Carrying a lower bound's operators from one molecule to another: 4 electrons in 4 orbitals of CrO₄²⁻ with its Cr–O5 bond stretched to 2.90 Å

CrO₄²⁻, tetrahedral at the metal, with its Cr–O5 bond stretched from 1.65 to 2.90 Å. We keep 4 electrons in 4 delocalized RHF/def2-SVP orbitals, named by their main parts, and freeze the other 54. Filled in the mean field: 1 = d(Cr) − p(O4), 2 = d(Cr) + p(O4). Empty: 3 = py(O5), 4 = d′(Cr).

Let a_p and b_p remove an up and a down electron from orbital p, and E_pq = a_p†a_q + b_p†b_q. Then H = Σ h_pq E_pq + ½ Σ (pq|rs) (E_pq E_rs − δ_qr E_ps) is defined by these rounded integrals, with h_pq = h_qp and (pq|rs) = (qp|rs) = (rs|pq). Any others are set to zero. That can drop small repulsion integrals, apart from their mean field, which we add to h. With that and the rounding, this H is only a model of the active space. Energies are in millihartree.
h11 = −1388, h22 = −1209, h33 = −529, h44 = −1263, h12 = 9, h13 = −152, h14 = 34, h23 = −177, h24 = −69, h34 = 23
(11|11) = 544, (11|22) = 431, (11|33) = 254, (11|44) = 549, (22|22) = 465, (22|33) = 240, (22|44) = 407, (33|33) = 623, (33|44) = 239, (44|44) = 633
(12|12) = 128, (13|13) = 52, (14|14) = 29, (23|23) = 52, (24|24) = 51, (34|34) = 4
(11|12) = 56, (11|13) = 91, (11|14) = −21, (11|23) = 78, (11|24) = 31, (11|34) = −8, (22|12) = −65, (22|13) = 24, (22|14) = 28, (22|23) = 65, (22|24) = −33, (22|34) = −13, (33|12) = 56, (33|13) = −63, (33|14) = −9, (33|23) = −102, (33|24) = 16, (44|12) = 88, (44|13) = 107, (44|14) = −37, (44|23) = 81, (44|24) = 67
(12|13) = 43, (12|14) = −40, (12|23) = −13, (12|24) = 70, (12|34) = 11, (13|14) = −17, (13|23) = 38, (13|24) = 27, (13|34) = 2, (14|23) = 4, (14|24) = −20, (23|24) = −3, (23|34) = −3, (24|34) = 9

E₀ is the lowest energy of this finite-basis H for 4 electrons with total spin 0. ⟨H⟩ is linear in the moments γ_pq = ⟨E_pq⟩ and Γ(pq|rs) = ⟨E_pq E_rs⟩ − δ_qr γ_ps, the spin-free one- and two-electron reduced density matrices (RDMs). As H is real, we can take the state to be real, with γ_pq = γ_qp and Γ(pq|rs) = Γ(rs|pq) = Γ(qp|sr). Minimizing ⟨H⟩ over all values of the moments that meet a chosen set of necessary conditions is a semidefinite program, and gives a lower bound (the variational 2-RDM method, or bootstrap).

Our operators are the excitations E_pq, the triplet excitations M_pq = √6 b_p†a_q, the singlet pairs S_pq = b_q a_p + b_p a_q, the triplet pairs T_pq = √6 a_q a_p, the hole pairs S† and T†, and c_p = √2 a_p and c†. The square roots only clear fractions. Averaging a state over all directions of its spin leaves γ and Γ unchanged, so we always do so, for trial states too. Then γ and Γ determine the averages of our operators' products. Normal ordering gives
⟨M_pq†M_rs⟩ = 3δ_pr γ_qs − Γ(qp|rs) − 2Γ(qs|rp)
⟨S_pq†S_rs⟩ = Γ(pr|qs) + Γ(ps|qr)
⟨T_pq†T_rs⟩ = Γ(pr|qs) − Γ(ps|qr)
For holes, add 2δ_pq w_rs + 2δ_rs w_pq − δ_ps w_rq − δ_rq w_ps to each Γ(pq|rs), where w = δ − γ.

The N-representability conditions that we impose are:
- Sum rules, two for the number of electrons and one for the total spin: Σ γ_pp = 4, Σ_r Γ(pq|rr) = 3γ_pq and Σ_r Γ(pr|rq) = 0.
- Box bounds: 0 ≤ γ_pp ≤ 2, 0 ≤ Γ(pp|qq) ≤ 4, and any other γ is within ±1 and Γ within ±2.
- ⟨A†A⟩ ≥ 0 for each single operator A above.
- The square O†O has ⟨O†O⟩ ≥ 0 for every real combination O of the operators in a chosen basis, so that their moment matrix ⟨A†B⟩ is positive semidefinite. It has a block for each type of operator, and the constant 1 counts as type E. Complete blocks give the P (S, T), Q (S†, T†) and G (E, M) conditions.

This H is small enough to diagonalize, so we do that first. To make a trial state, we take the main kets of the exact lowest state, and optimize and round their amplitudes. This trial state, which we don't normalize, gives an upper bound. In its kets, pq creates the singlet pair a_p†b_q† + a_q†b_p†, and pp creates a_p†b_p†.
ψ = 100|11 22⟩ − 14|11 23⟩ + 13|11 24⟩ − 12|13 22⟩ − 11|11 33⟩ − 11|13 24⟩ − 9|11 44⟩ + 8|12 33⟩ − 8|22 33⟩ − 8|22 44⟩ + 6|22 34⟩ − 4|11 34⟩ + 4|13 44⟩ − 4|24 33⟩ + 3|14 33⟩ + 3|33 44⟩ + 2|23 44⟩
Its energy is U ≈ −2752.326, and its correlation energy, counted from its first ket, is 35. The orbitals hold 1.88, 1.84, 0.17 and 0.11 electrons. By the gap we mean U minus the lower bound, and by a gain or loss a rise or fall of the lower bound. We also solve with complete blocks beforehand, and use that bound and E₀ to judge our progress and decide when to stop.

We start with the operators that come nearest to annihilating ψ, those whose ⟨A†A⟩ in ψ is under 0.1 times its average over all states with this number and spin:
Block E: E14, E44
Block M: M13, M14, M24
Block S: S34, S44
Block S†: S11†, S12†, S22†
Block T: T24, T34
Block T†: T12†, T13†
The bound is then −7931.

At each step we look for single operators or small groups that would rule out the current minimizer, and shortlist them, mainly by cheap estimates that use ψ. We try each candidate by solving again, and keep the one that raises the bound most per operator. Those that we show or work through are picked afterwards: the winner, and a sample that favours large gains and violations. Choices are made before rounding, and ties or very near ties are broken arbitrarily. Gains, losses and computed bounds follow from the rounded gaps, so a very small gain or loss shows as zero. Moments, matrix entries, weights and other diagnostics are each rounded from unrounded values, so they can disagree in the last digits, or show as zero when small. Numbers are computed in floating point unless they are called proved. Proved bounds are rounded outwards, and the windows between them come from the printed numbers, as do percentages. By the minimizer we mean the optimal moments, taken near their analytic centre if they aren't unique.

The dual solution is a certificate: it writes ⟨H⟩ as the bound plus nonnegative terms, such as weighted squares. A term's slack is its value in ψ, so the slacks add up to the gap and show where the bound, or ψ, falls short. In a tight certificate, an operator's square can therefore have a large weight only if the operator nearly annihilates ψ. A certificate's split into squares isn't unique, so squares that we quote in different places can come from different splits.

Step 1. The gap is 5179. We try 51 candidates.
Terms with most slack, taking at most one from each block: 337(2 − Γ(23|33)) has 657; 214(2 − Γ(13|33)) has 416; 140(2 + Γ(12|42)) has 278.
The off-diagonal moments that lower the minimizer's energy most, relative to ψ, are Γ(13|44) = −2 (−0.04 in ψ; coefficient 214 in ⟨H⟩, counting every term with this moment), Γ(23|33) = 2 (0.05 in ψ; coefficient −204 in ⟨H⟩) and Γ(12|44) = −2 (0.00 in ψ; coefficient 176 in ⟨H⟩).
As a check, we then solve for each operator not yet in block E, with these gains: the constant → 13; E11 → 25; E12 → 199; E13 → 123; E21 → 240; E22 → 112; E23 → 39; E24 → 362; E31 → 160; E32 → 38; E33 → 15; E34 → 36; E41 → 61; E42 → 164; E43 → 2.
And for each not yet in block M: M11 → 326; M12 → 338; M21 → 447; M22 → 632; M23 → 100; M31 → 173; M32 → 189; M33 → 363; M34 → 192; M41 → 180; M42 → 187; M43 → 48; M44 → 431.
And for each not yet in block S: S11 → 82; S12 → 81; S13 → 9; S14 → 140; S22 → 68; S23 → 35; S24 → 324; S33 → 39.
And for each not yet in block S†: S13† → 481; S14† → 311; S23† → 265; S24† → 706; S33† → 320; S34† → 88; S44† → 235.
The best of these is also the best of our candidates. We keep S24†, which puts a singlet pair into d(Cr) + p(O4) and d′(Cr).

Step 2. The gap is 4473. We try 52 candidates, and show 15.
(a) The minimizer has Γ(12|42) = −2 (−0.02 in ψ; coefficient 140 in ⟨H⟩), γ11 = 1, γ22 = 1, γ44 = 1, Γ(11|44) = 0, Γ(14|41) = 0 and Γ(22|22) = 0.86. For O = S14† + 0.8 S22†,
⟨O†O⟩ = [2 − γ11 − γ44 + Γ(11|44) + Γ(14|41)] + 0.64[4 − 4γ22 + 2Γ(22|22)] + 3.2Γ(12|42) = 0.00 + 1.10 − 6.40 = −5.30, against 0.09 in ψ.
Adding S14† would constrain Γ(12|42), Γ(14|42), Γ(12|41), Γ(11|24) and Γ(12|44), whose box-bound terms have slack 278 + 248 + 164 + 58 + 24 = 772. It gains 543.
(b) The minimizer has Γ(13|22) = 2 (−0.38 in ψ; coefficient 48 in ⟨H⟩) and Γ(22|34) = 2 (−0.05 in ψ; coefficient −26 in ⟨H⟩). For A = S23†, B = S12† and C = S24†,
⟨A†A⟩ = 2 − γ22 − γ33 + Γ(22|33) + Γ(23|32) = 0.09
⟨A†B⟩ = −γ13 + Γ(12|23) + Γ(13|22) = 4, ⟨B†B⟩ = 2 − γ11 − γ22 + Γ(11|22) + Γ(12|21) = 0.86
⟨A†C⟩ = −γ34 + Γ(22|34) + Γ(23|42) = 3.50, ⟨B†C⟩ = −γ14 + Γ(12|24) + Γ(14|22) = −0.53, ⟨C†C⟩ = 2 − γ22 − γ44 + Γ(22|44) + Γ(24|42) = 0.33
So O = A − 0.7B − 0.7C has ⟨O†O⟩ = −10, against 0.3 in ψ.
Adding S23† would constrain Γ(12|13), Γ(13|22), Γ(22|34), Γ(12|23) and Γ(22|23), whose box-bound terms have slack 169 + 127 + 55 + 23 + 7 = 381. It gains 321.
(c) The minimizer has Γ(24|24) = −2 (−0.17 in ψ; coefficient 51 in ⟨H⟩) and Γ(14|24) = 2 (0.02 in ψ; coefficient −40 in ⟨H⟩). For A = M42, B = M24 and C = M14,
⟨A†A⟩ = 3γ22 − 2Γ(22|44) − Γ(24|42) = 1.33
⟨A†B⟩ = −3Γ(24|24) = 6, ⟨B†B⟩ = 3γ44 − 2Γ(22|44) − Γ(24|42) = 1.33
⟨A†C⟩ = −3Γ(14|24) = −6, ⟨B†C⟩ = −2Γ(12|44) − Γ(14|42) = 2, ⟨C†C⟩ = 3γ44 − 2Γ(11|44) − Γ(14|41) = 3
So O = A − 0.8B + 0.7C has ⟨O†O⟩ = −17, against 4.5 in ψ.
Adding M42 would constrain Γ(24|24), Γ(13|24), Γ(14|24) and Γ(14|23), whose box-bound terms have slack 93 + 90 + 79 + 17 = 279. It gains 196.
Gains from other candidates: E12 and E24 → 813; E12, E24 and E31 → 1219; E33 → 111; M11 → 505; M12 → 454; M23 → 100; M31 → 177; S13† → 528; T12 → 1; T14 → 208; T23† → 208; T24† → 44.
We keep S14†, which puts a singlet pair into d(Cr) − p(O4) and d′(Cr).

In tables, O combines the new operators, and perhaps some already in the basis, so that its square has a negative average at the minimizer.

Steps 3 to 20, showing only what we keep:
step | gap | add | O | ⟨O†O⟩ | in ψ | gain
3 | 3930 | S13† | S13† + 0.8 S11† + 0.8 S12† | −12 | 0.1 | 542
4 | 3388 | S33† | S14† + S33† | −8.0 | 3.5 | 469
5 | 2919 | S23† | S23† − 0.8 S33† | −8.1 | 1.6 | 560
6 | 2359 | S34† | S14† + S34† | −8.4 | 2.2 | 571
7 | 1788 | T14 | T14 + 0.8 T24 | −4.7 | 0.29 | 449
8 | 1339 | S44† | S44† + 0.7 S22† + 0.7 S23† | −11 | 3.3 | 314
9 | 1025 | T12 | T12 + T34 | −7.6 | 4.4 | 393
10 | 632 | M33 | M13 + 0.9 M33 | −3.7 | 0.08 | 63
11 | 569 | M23 | M23 + 0.9 M33 | −2.3 | 0.17 | 87
12 | 482 | E13, E23, E24, E33 | E24 − E33 + 0.4 E13 + 0.4 E23 | −3.5 | 0.28 | 221
13 | 260.7 | E32 | E32 − E33 + 0.8 E23 | −2.0 | 2.0 | 80.6
14 | 180.1 | E11 | E11 − 0.9 E33 + 0.8 E23 + 0.7 E32 | −2.3 | 3.2 | 54.6
15 | 125.5 | E31 | E24 − 0.8 E14 + 0.8 E31 + 0.5 E32 | −0.92 | 1.1 | 55.5
16 | 70.0 | E12 | E12 + 0.6 E23 + 0.3 E11 + 0.3 E32 | −0.30 | 0.36 | 9.2
17 | 60.8 | 1 | E11 + 0.9 E13 + 0.7 E44 + 0.3 E32 − 1.7 | −0.22 | 0.13 | 11.0
18 | 49.8 | M32 | M23 + 0.7 M14 − 0.3 M32 | −0.24 | 0.29 | 3.0
19 | 46.8 | E42 | E13 + 0.7 E24 − 0.5 E23 + 0.4 E42 + 0.3 E31 | −0.10 | 0.15 | 2.8
20 | 44.0 | E41 | (no short one found with round coefficients and a sizeable violation) | – | – | 1.7

Step 21. The gap is 42.3. We try 22 candidates, and show 6.
Slack in each block or other part of the certificate, leaving out any that rounds to zero: box bounds 0.9, single operators 1.0, E 28.0, M 1.2, S† 11.2.
Off the diagonal, the energy is lowered most by γ23 = −0.11 (−0.19 in ψ; coefficient −354 in ⟨H⟩), Γ(23|33) = 0.16 (0.05 in ψ; coefficient −204 in ⟨H⟩) and γ13 = −0.14 (−0.20 in ψ; coefficient −304 in ⟨H⟩).
Gains from some candidates: E34 → 1.2; M11 → 0.2; M34 and M43 → 1.1; M44 → 1.3; S33 → 0.3; T13 and T23 → 1.1.
A larger group can help where its members can't. So when progress is slow, we may also add many of a block's operators at once, and repeatedly drop those that the certificate needs least. Of the groups along the way that are small enough for one step (never over 14) and keep over 15% of the gain that the pruning starts with, we take the one that gains most per operator. Blocks that are hardly violated or lack fewer than four operators are left out. A dash means that the operators added gain too little to be worth pruning, or that pruning left no such group.
block | lowest eigenvalue if complete | missing operators | gain from all | group left by pruning | its gain | per operator
E | −0.51 | 4 | 2.7 | – | – | –
M | −1.9 | 10 | 10.1 | M11, M12 | 2.0 | 1.0
S | −1.4 | 8 | 27.1 | S13, S23, S33 | 15.4 | 5.1
T† | −0.086 | 4 | 1.1 | – | – | –
We keep S13, S23 and S33.

Steps 22 and 23, showing only what we keep:
step | gap | add | O | ⟨O†O⟩ | in ψ | gain
22 | 26.92 | E43 | E43 − 0.9 E13 + 0.9 E24 − 0.2 E11 | −0.28 | 0.19 | 4.40
23 | 22.52 | S12 | S33 + 0.3 S12 | −0.049 | 0.12 | 2.97

With 28 operators added, the gap is 19.55. We stop here to keep the program small. The gap misses our target of 17.02 by a factor of about 1.15, so we loosen our target for the next molecule by that factor. We try removing each operator in turn, and drop 13 that add little. We keep these, with a gap of 20.49:
Complete blocks: S†
Block E: all but E21, E22 and E34
Block S: S12, S13, S23, S33, S44

The sum-of-squares certificate for the conditions that we chose, rounded to rational numbers and verified in exact arithmetic, proves E₀ ≥ −2772.82. These are some of its main squares:
weight | operator | slack
132 | S12† − 0.42 S22† + 0.36 S24† − 0.18 S11† + … | 1.4
123 | S33 − 0.53 S23 − 0.38 S13 + 0.07 S12 + … | 1.6
81 | E11 + 0.79 E44 + 0.71 E12 − 1.84 + … | 3.5
34 | S22† + 0.65 S11† − 0.35 S13† + 0.32 S33† + … | 3.4
Since S12† puts an electron into the nearly full d(Cr) − p(O4), it nearly annihilates ψ, and its square averages to only 0.050 there.
Since S11† puts an electron into the nearly full d(Cr) − p(O4), it nearly annihilates ψ, and its square averages to only 0.082 there.

With the trial state, we have proved −2772.82 ≤ E₀ ≤ −2752.32, a window of 20.50, or 59% of ψ's correlation energy. Our earlier diagonalization gave E₀ ≈ −2753.43, so the lower bound is off by 19.39 and the upper by 1.11.

The next molecule: Be₂, with its nuclei 3.65 Å apart along z. We keep 4 electrons in 4 delocalized RHF/cc-pVTZ orbitals, named by their main parts, and freeze the other 4. Filled in the mean field: 1 = s(Be2) + s(Be1), 2 = s(Be2) − s(Be1). Empty: 3 = p(Be2) − p(Be1), 4 = p(Be2) + p(Be1). We choose molecules whose active orbitals, when localized, have the same pattern of σ and π bonds, if any. We number each one's orbitals to match the last as well as we can, by their integrals and mean-field density, and carry each operator over by those numbers. H now has these integrals:
h11 = −968, h22 = −913, h33 = −830, h44 = −779, h13 = 65, h24 = 53
(11|11) = 250, (11|22) = 242, (11|33) = 246, (11|44) = 258, (22|22) = 242, (22|33) = 241, (22|44) = 250, (33|33) = 258, (33|44) = 265, (44|44) = 282
(12|12) = 99, (13|13) = 45, (14|14) = 34, (23|23) = 40, (24|24) = 40, (34|34) = 103
(11|13) = −23, (11|24) = −26, (22|13) = −4, (22|24) = −11, (33|13) = −12, (33|24) = −11, (44|13) = −22, (44|24) = −25
(12|14) = −10, (12|23) = 35, (12|34) = 95, (13|24) = 40, (14|23) = 27, (14|34) = −8, (23|34) = 36

As before, we first diagonalize H, solve with complete blocks, and make a trial state:
ψ = 100|11 22⟩ − 17|11 33⟩ − 11|22 33⟩ + 9|12 34⟩ − 9|22 44⟩ − 8|11 44⟩ + 5|33 44⟩ − 3|13 24⟩
Its energy is U ≈ −2533.598, and its correlation energy, counted from its first ket, is 34. The orbitals hold 1.92, 1.89, 0.12 and 0.07 electrons.

With the same 29 operators, the bound is −2752.9 and the gap is 219.3. This is what removing some of them would lose, for the last H and for this one:
operator | loss before | loss now
E11 | 34.1 | 5.4
E13 | 98.5 | 47.4
E14 | 10.3 | 8.0
E31 | 24.2 | 8.8
E41 | 4.79 | 3.4
S12 | 3.39 | 0.0
S11† | 323 | 242
S12† | 144.6 | 137
S13† | 15.7 | 119

If a square averages to −v at the minimizer, forcing it up to zero should raise the bound by about kv²/2, where k is its stiffness. A new operator often gains more than that, since it allows other squares too. One extra solve gives the stiffness of every square: 1/k = gᵀ(∇²Φ)⁻¹g, where g is the gradient of that average with respect to the independent moments, and Φ = −μ Σ log det is the interior-point solver's barrier, summed over the blocks and scalar inequalities, at the central path's point with μ = gap/200. These estimates can be a poor guide, so we leave them out at steps where box bounds account for much of the gap.

Step 1. The gap is 219.3. We try 22 candidates, and show 8.
Terms with most slack: the square of S33† + 0.47 S44† + 0.43 S24† + 0.23 S11† + … with weight 23 has 98; the square of E33 + 0.94 E11 − 0.75 E31 − 2.23 + … with weight 30 has 46; 16(2 + Γ(12|43)) has 30.
(a) The minimizer has Γ(12|43) = −2 (−0.07 in ψ; coefficient 190 in ⟨H⟩). For A = M13, B = M24 and C = M31,
⟨A†A⟩ = 3γ33 − 2Γ(11|33) − Γ(13|31) = 3.34
⟨A†B⟩ = −2Γ(12|43) − Γ(13|42) = 3.15, ⟨B†B⟩ = 3γ44 − 2Γ(22|44) − Γ(24|42) = 2.10
⟨A†C⟩ = −3Γ(13|13) = 1.95, ⟨B†C⟩ = −Γ(13|24) − 2Γ(14|23) = −0.64, ⟨C†C⟩ = 3γ11 − 2Γ(11|33) − Γ(13|31) = 2.17
So O = A − B − 0.7C has ⟨O†O⟩ = −3.4, against 2.6 in ψ.
Adding M13, M24 and M31 would give the enlarged matrix the lowest eigenvalue −1.4, whose eigenvector's square has stiffness 31, which suggests a gain of 30. They gain 25.3.
(b) The minimizer has Γ(12|43) = −2 (−0.07 in ψ; coefficient 190 in ⟨H⟩), Γ(13|42) = 0.85 (0.05 in ψ; coefficient 80 in ⟨H⟩), Γ(11|44) = 0.81, Γ(14|41) = 0.13, Γ(22|33) = 1.67 and Γ(23|32) = −0.28. For O = T14 + 0.8 T23,
⟨O†O⟩ = [Γ(11|44) − Γ(14|41)] + 0.64[Γ(22|33) − Γ(23|32)] + 1.6[Γ(12|43) − Γ(13|42)] = 0.68 + 1.25 − 4.56 = −2.63, against 0.01 in ψ.
Adding T14 and T23 would give eigenvalue −1.6 and stiffness 56, so we expect 72. They gain 63.2.
Gains from other candidates: E21 → 147.8; E34 → 210.1; M22 and M33 → 9.5; S11 → 1.8; S22 → 2.0; T14† and T23† → 63.2.
We keep E34, which moves an electron from p(Be2) + p(Be1) to p(Be2) − p(Be1). The new certificate has E34 in the square of E12 + 0.91 E34 + 0.71 E43 + 0.5 E23 + …, with weight 73, and its cross terms with E34 supply 132 of the coefficient 190 of Γ(12|43) in ⟨H⟩.

Step 2. The gap is 9.18. We try 22 candidates, and show 7.
add | lowest eigenvector of the enlarged matrix | eigenvalue −v | eigenvector's square in ψ | k | kv²/2 | gain
E21 | 0.6 E34 + 0.5 E21 + 0.4 E43 + 0.4 E12 + … | −0.092 | 0.0034 | 540 | 2.3 | 3.89
M24, M31, M42 | M24 − 0.1 M31 − 0.09 M42 | −0.15 | 0.018 | 120 | 1.4 | 0.36
S11 | 0.8 S44 + 0.5 S33 + 0.2 S11 + 0.1 S13 | −0.12 | 0.10 | 20 | 0.14 | 0.13
S14 | 0.9 S14 + 0.4 S23 + … | −0.016 | 0.0057 | 2100 | 0.27 | 0.33
T14, T23, T34 | 0.7 T14 + 0.6 T34 + 0.4 T23 | −0.026 | 0.015 | 210 | 0.07 | 0.09
T12†, T23† | T12† + 0.3 T23† | −0.010 | 0.024 | 340 | 0.02 | 0.01
T14†, T23† | 0.8 T23† + 0.6 T14† | −0.015 | 0.0080 | 160 | 0.02 | 0.03
We keep E21, which moves an electron from s(Be2) + s(Be1) to s(Be2) − s(Be1).

Step 3. The gap is 5.29. We try 22 candidates, and show 9.
Terms with most slack: the square of E12 + 0.88 E34 + 0.45 E43 + 0.42 E23 + … with weight 42 has 1.1; the square of S12† + 0.96 S23† − 0.67 S14† + 0.25 S34† with weight 16 has 1.0.
(a) The minimizer has Γ(34|43) = −0.028 (0.03 in ψ; coefficient 103 in ⟨H⟩), Γ(14|23) = −0.192 (−0.11 in ψ; coefficient 54 in ⟨H⟩), Γ(11|22) = 3.78, Γ(12|21) = −1.84, Γ(13|24) = −0.299 and Γ(33|44) = 0.144. For O = S34 + 0.25 S12,
⟨O†O⟩ = [Γ(33|44) + Γ(34|43)] + 0.0625[Γ(11|22) + Γ(12|21)] + 0.5[Γ(13|24) + Γ(14|23)] = 0.1160 + 0.1213 − 0.2455 = −0.0082, against 0.0029 in ψ.
Adding S34 would give eigenvalue −0.0088 and stiffness 690, so we expect 0.03. It gains 0.08.
(b) The minimizer has Γ(11|33) = 0.03 (0.15 in ψ) and Γ(14|32) = 0.057 (0.028 in ψ; coefficient 54 in ⟨H⟩). For A = T13† and B = T24†,
⟨A†A⟩ = 6 − 3γ11 − 3γ33 + Γ(11|33) − Γ(13|31) = 0.03
⟨A†B⟩ = Γ(12|34) − Γ(14|32) = −0.12, ⟨B†B⟩ = 6 − 3γ22 − 3γ44 + Γ(22|44) − Γ(24|42) = 0.05
So O = A + 0.9B has ⟨O†O⟩ = −0.15, against 0.022 in ψ.
Adding T13† and T24† would give eigenvalue −0.076 and stiffness 590, so we expect 1.7. They gain 1.27.
Gains from other candidates: M12 and M21 → 3.07; M12, M21 and M34 → 3.56; M12 and M43 → 0.09; M21 and M34 → 0.32; S11 and S22 → 0.25; T13 and T24 → 1.27; T14 and T23 → 1.03.
We keep M12 and M21. The new certificate has M21 in the square of M12 + 0.83 M21, with weight 12.

With 4 operators added, the gap is 2.217. We stop here, because the gap meets our loosened target of 2.446, though it misses the original one of 2.129. Complete blocks would leave 0.771. We try removing each operator in turn, and drop E33, S12, S13, S23, S33, S44 and S14†, which add little. The gap is then 2.274.

The sum-of-squares certificate for the conditions that we chose, rounded to rational numbers and verified in exact arithmetic, proves E₀ ≥ −2535.872. These are some of its main squares:
weight | operator | slack
76 | S12† + 0.21 S34† + 0.12 S23† | 0.03
70 | E34 + 0.95 E12 + 0.7 E43 + 0.57 E21 + … | 0.37
66 | E24 + 0.56 E13 + 0.23 E31 + 0.32 + … | 0.22
21 | S22† + 0.98 S11† + 0.3 S33† + 0.21 S44† + … | 0.18
To see why S12† and S34† go together, note that S12†|12 34⟩ = −2 S34†|11 22⟩ and S12†|13 24⟩ = S34†|11 22⟩. In ψ, |12 34⟩, |13 24⟩ and |11 22⟩ have amplitudes 9, −3 and 100, so they cancel in S12† + 0.21 S34†. Its square averages to 0.00006 in ψ, against 0.084 for S12† alone.
Note that E24|12 34⟩ = −E31|11 22⟩ and E24|13 24⟩ = 2 E31|11 22⟩. In ψ, |12 34⟩, |13 24⟩ and |11 22⟩ have amplitudes 9, −3 and 100, so they cancel in E24 + 0.15 E31. Its square averages to 0.013 in ψ, against 0.057 for E24 alone.
Note that S22†|11 33⟩ = S33†|11 22⟩. These kets have amplitudes −17 and 100 in ψ, so they cancel in S22† + 0.17 S33†. Its square averages to 0.028 in ψ, against 0.14 for S22† alone.

With the trial state, we have proved −2535.872 ≤ E₀ ≤ −2533.597, a window of 2.275, or 6.7% of ψ's correlation energy. Our earlier diagonalization gave E₀ ≈ −2533.730, so the lower bound is off by 2.142 and the upper by 0.133.

Here is a summary, with the gap that each H has if we give it the final basis, or complete blocks:
molecule | gap at first | added | dropped | kept | gap then | with the final basis | with complete blocks
1 | 5179 | 28 | 13 | 29 | 20.49 | 235.1 | 7.74
2 | 219.3 | 4 | 7 | 26 | 2.274 | 2.274 | 0.771